Quantum free energy of scalar vibrations on a three-dimensional net with coordination 4 and 5 at T = 1/2

The infinite net has sites A to E in each cell (r₁,r₂,r₃). The bonds are A–B, A–C, A–C(0,0,−1), A–D, A–D(0,0,−1), B–D(0,1,0), B–D(0,1,−1), B–E, B–E(0,0,−1), C–E(1,0,0), C–E(1,0,−1), D–E and their translates, where a bare letter means cell 0. Each site has one displacement u, with mass 1 and a pinning energy (1/2)u². Bonds have energy ½κ(u − u′)², with κ = 1 on every bond. With ħ and Boltzmann's constant 1, bound W, the excess of the quantum over the classical free energy per mode.

Bounds are rounded outwards (lower ones down, upper ones up), and the gaps between them come from the printed numbers.

W is the mean of g = T ln(sinh y/y), y = √x, over the eigenvalues x = ω² of D, the matrix of force constants. As a sum of T ln(1 + x/ν²) over Matsubara frequencies ν, g(x) has derivatives of alternating sign. The largest absolute row sum of D is 11, so x ≤ 11, and pinning gives x ≥ 1.

Summing the squares in a row of Dᵏ gives the diagonal of D²ᵏ.
At A and E, D²: 6² + 5×1² = 41; D⁴: 41² + 3×12² + 2×11² + 6×2² + 6×1² = 2385.
At B and D, D²: 6² + 5×1² = 41; D⁴: 41² + 5×12² + 6×2² + 8×1² = 2433.
At C, D²: 5² + 4×1² = 29; D⁴: 29² + 4×11² + 4×2² + 8×1² = 1349; D⁶: 189² + 4×101² + 2×34² + 2×32² + 8×17² + 2×4² + 8×3² + 6×2² + 8×1² = 83333.

For k = 0, 1, …, the moments mₖ = ⟨xᵏ⟩ begin 1, 29/5, 193/5, 1409/5, 2197, 89929/5, 764353/5, 6691273/5. The means of (11 − x)xᵏ begin 26/5, 126/5, 714/5, 4514/5, 30906/5, 224866/5. Those of (x − 1)xᵏ begin 24/5, 164/5, 1216/5, 9576/5, 78944/5, 674424/5, and with both factors 20, 588/5, 760, 26392/5.

A Gauss, Radau or Lobatto rule replaces the spectrum by a few weighted nodes with the same moments up to order K, fixing none, one or both ends of x's range as nodes. The others are the roots of a polynomial that is orthogonal under the weight which vanishes at those ends. The rule integrates a Hermite interpolant of g, whose remainder has one sign, so rules with a node at 1 give lower bounds and the others upper bounds.
K = 1: Lobatto gives (13/25) g(1) + (12/25) g(11) ≈ 0.0420 + 0.3416, so W ≥ 0.383.
   Gauss gives g(29/5), so W ≤ 0.415.
K = 2: Radau gives (31/175) g(1) + (144/175) g(41/6) ≈ 0.01430 + 0.39276, so W ≥ 0.4070.
   Radau gives (169/200) g(63/13) + (31/200) g(11) ≈ 0.29864 + 0.11030, so W ≤ 0.4090.
K = 3: Lobatto gives (168/1525) g(1) + 0.80046 g(147/25) + (143/1600) g(11) ≈ 0.008892 + 0.335427 + 0.063600, so W ≥ 0.40791.
   Gauss, from the roots of 31x² − 362x + 903, gives 0.5087 g(3.611) + 0.49131 g(8.0662) ≈ 0.13799 + 0.27015, so W ≤ 0.40814.
K = 4: Radau, from the roots of 143x² − 1900x + 5738, gives 0.059734 g(1) + 0.596566 g(4.64128) + 0.3437000 g(8.645434) ≈ 0.0048217 + 0.2028858 + 0.2003517, so W ≥ 0.408059.
   Radau, from the roots of 336x² − 3425x + 7371, gives 0.3695377 g(3.086971) + 0.5845195 g(7.106482) + 0.0459428 g(11) ≈ 0.0868421 + 0.2885479 + 0.0326932, so W ≤ 0.408084.

Gaps are relative to the last row's midpoint, W ≈ 0.408.
K | W ≥ | W ≤ | gap/W
5 | 0.4080696 | 0.4080729 | 0.00081%
6 | 0.40807153 | 0.40807195 | 0.00010%
These rules and 16 exact moments took 0.2 s. The Wigner–Kirkwood series begins 29/60 − 193/1800 + 1409/28350 − 2197/75600 ≈ 0.3968. Over a range of T, K = 6 gives:
T | W ≥ | W ≤
2 | 0.119204 | 0.119205
1 | 0.229621 | 0.229622
1/2 | 0.408071 | 0.408072
1/4 | 0.623966 | 0.623993
1/8 | 0.81490 | 0.81504

The derivatives of √x and ln x alternate too, so the K = 6 rules put the zero-point energy per mode at 1.17894 ≤ ⟨ω⟩/2 ≤ 1.17925. Applied to T ln(2 sinh y), which includes the classical T ln(ω/T), they give the whole free energy per mode, 1.17108 ≤ f ≤ 1.17178.